Lower bounds from smaller clusters, for α α p̄ μ⁻ μ⁻

Five point charges move in continuous three-dimensional space, with H = Σ pᵢ²/2mᵢ + Σᵢ<ⱼ qᵢqⱼ/rᵢⱼ and ħ = 1. Particles 1 to 5 are α, α, p̄, μ⁻, μ⁻, with charges +2, +2, −1, −1, −1 and masses 35.28, 35.28, 8.88, 1, 1 in muon masses, so that energies are in muonic hartree. Only Coulomb forces act, and nothing decays. E is the bottom of the spectrum, at zero total momentum, with identical particles symmetric in space. Labels such as 13 name groups of particles. Bound E by splitting H.

Bounds are rounded outwards (lower ones down, upper ones up). Gaps, and percentages of them, come from the printed numbers.

If H is split into pieces, E is at least the sum of their ground energies. An attraction −g/r with kinetic energy νk²/2, where the momentum k is conjugate to the separation, has the ground energy −g²/(2ν). An isolated pair has ν = 1/mᵢ + 1/mⱼ:
attracting pairs | g | ν | energy alone
13, 23 | 2 | 1/35.28 + 1/8.88 | −14.19
14, 15, 24, 25 | 2 | 1/35.28 + 1 | −1.945

Drop the repulsions (12, 34, 35, 45) and divide each particle's kinetic energy equally among its attractions. Rounded down, the pairs get ν₁₃ = ν₂₃ = 0.06575; ν₁₄ = ν₁₅ = ν₂₄ = ν₂₅ = 0.5094, so E ≥ −½[2 × 4/0.06575 + 4 × 4/0.5094] ≥ −76.542. Better, particle 1 gives all to 13; 2 gives all to 23; 3 gives 0.5 to 13 and 0.5 to 23; 4 gives 0.5 to 14 and 0.5 to 24; 5 gives 0.5 to 15 and 0.5 to 25. Then ν₁₃ = ν₂₃ = 0.08465; ν₁₄ = ν₁₅ = ν₂₄ = ν₂₅ = 0.5, and E ≥ −½[2 × 4/0.08465 + 4 × 4/0.5] ≥ −63.254.

At zero total momentum p₁ can be eliminated, and any combination Σcₙpₙ with cⱼ − cᵢ = 1 (and c₁ = 0) is conjugate to the separation of i and j. A semidefinite program picks
k₁₃ = 0.497p₂ + p₃ + 0.314p₄ + 0.314p₅, ν₁₃ = 0.1122
k₁₄ = 0.023p₂ + 0.015p₃ + p₄ + 0.018p₅, ν₁₄ = 0.518
k₁₅ = 0.023p₂ + 0.015p₃ + 0.018p₄ + p₅, ν₁₅ = 0.518
k₂₃ = −0.497p₂ + 0.503p₃ − 0.183p₄ − 0.183p₅, ν₂₃ = 0.1122
k₂₄ = −0.023p₂ − 0.009p₃ + 0.977p₄ − 0.005p₅, ν₂₄ = 0.518
k₂₅ = −0.023p₂ − 0.009p₃ − 0.005p₄ + 0.977p₅, ν₂₅ = 0.518
To three decimals, Σνk² is 0.057p₂² + 0.141p₃² + 1.027p₄² + 1.027p₅² + 0.057p₂·p₃ + 0.057p₂·p₄ + 0.057p₂·p₅ + 0.057p₃·p₄ + 0.057p₃·p₅ + 0.057p₄·p₅, and twice the kinetic energy is 0.057p₂² + 0.141p₃² + 1.028p₄² + 1.028p₅² + 0.057p₂·p₃ + 0.057p₂·p₄ + 0.057p₂·p₅ + 0.057p₃·p₄ + 0.057p₃·p₅ + 0.057p₄·p₅. Unrounded, the latter minus the former is positive semidefinite. So E ≥ −½[2 × 4/0.1122 + 4 × 4/0.518] ≥ −51.095.

A triple can also keep part of a repulsion. Each takes a positive part of the kinetic form, which fixes its three ν (rounded here, with their shares of the isolated values; the rest of each is spent in triples that lack that pair). Its energy is at least inf (hφ)/φ for its Hamiltonian h and any φ > 0 (Barta). Here log φ is a polynomial of 255 terms in compactified distances, and Bernstein expansions verify the infimum. With optimized shares:
134 (and likewise 135, 234, 235): potential −0.13/r₁₃ − 0.54/r₁₄ + 0.5/r₃₄, with ν₁₃ = 0.009602 (6.8%), ν₁₄ = 0.163406 (16%), ν₃₄ = 0.093785 (8.4%). Its pair 14 alone would have −0.8923, and the triple is above −0.9307.
145 (and likewise 245): potential −0.46/r₁₄ − 0.46/r₁₅ + 0.5/r₄₅, with ν₁₄ = 0.1448 (14%), ν₁₅ = 0.1448 (14%), ν₄₅ = 0.2240 (11%). Its pair 14 alone would have −0.7307, and the triple is above −0.7392.
123: potential −1.74/r₁₃ − 1.74/r₂₃ + 2/r₁₂, with ν₁₃ = 0.1214 (86%), ν₂₃ = 0.1214 (86%), ν₁₂ = 0.0191 (34%). Its pair 13 alone would have −12.47, and the triple is above −12.5855.
124 (and likewise 125): potential −1/r₁₄ − 1/r₂₄ + 1/r₁₂, with ν₁₄ = 0.4809 (47%), ν₂₄ = 0.4809 (47%), ν₁₂ < 0.0001. Its pair 14 alone would have −1.040, and the triple is above −1.2558.
So E ≥ −4 × 0.9307 − 2 × 0.7392 − 12.5855 − 2 × 1.2558 ≥ −20.299.

From above, 300 correlated Gaussians give E ≤ −17.039, in ball arithmetic. Relative to that energy:
pieces | E ≥ | gap | seconds
pairs, equal shares | −76.542 | 349% | –
pairs, tuned shares | −63.254 | 271% | –
pairs, mixed momenta | −51.095 | 200% | 0.04
triples | −20.299 | 19% | 94
Thus −20.299 ≤ E ≤ −17.039, from the row for triples. Triples close 90% of the gap that pairs leave.

The rest is uncertified. The triples' own trial energies add up to −19.973, so up to about 10% of their gap comes from bounding them, and the rest from the splitting. In the Gaussian state the repulsion is 2.18 (12), 1.27 (34, 35) and 0.902 (45), or 13% of the pairs' gap of 34.056. Each triple's mean in that state exceeds its bound. The last column is the loss, relative to |E|, of the best splitting without that triple and its copies.
triple | mean | excess, over all copies | loss without it
134 (×4) | −0.5789 | 1.4072 | 7.3%
145 (×2) | −0.1815 | 1.1154 | 2.5%
123 | −12.2930 | 0.2925 | 104%
124 (×2) | −1.0340 | 0.4436 | 24%

The relaxations' optimal ⟨1/r⟩, beside the Gaussian state's:
pairs | coupling | pairs' optimum | triples' optimum | Gaussians
12 | +4 | dropped | 1.0 | 0.545
13, 23 | −2 | 17.8 | 7.8 | 7.36
14, 15, 24, 25 | −2 | 3.86 | 1.8 | 1.12
34, 35 | +1 | dropped | 0.40 | 0.634
45 | +1 | dropped | 0.31 | 0.902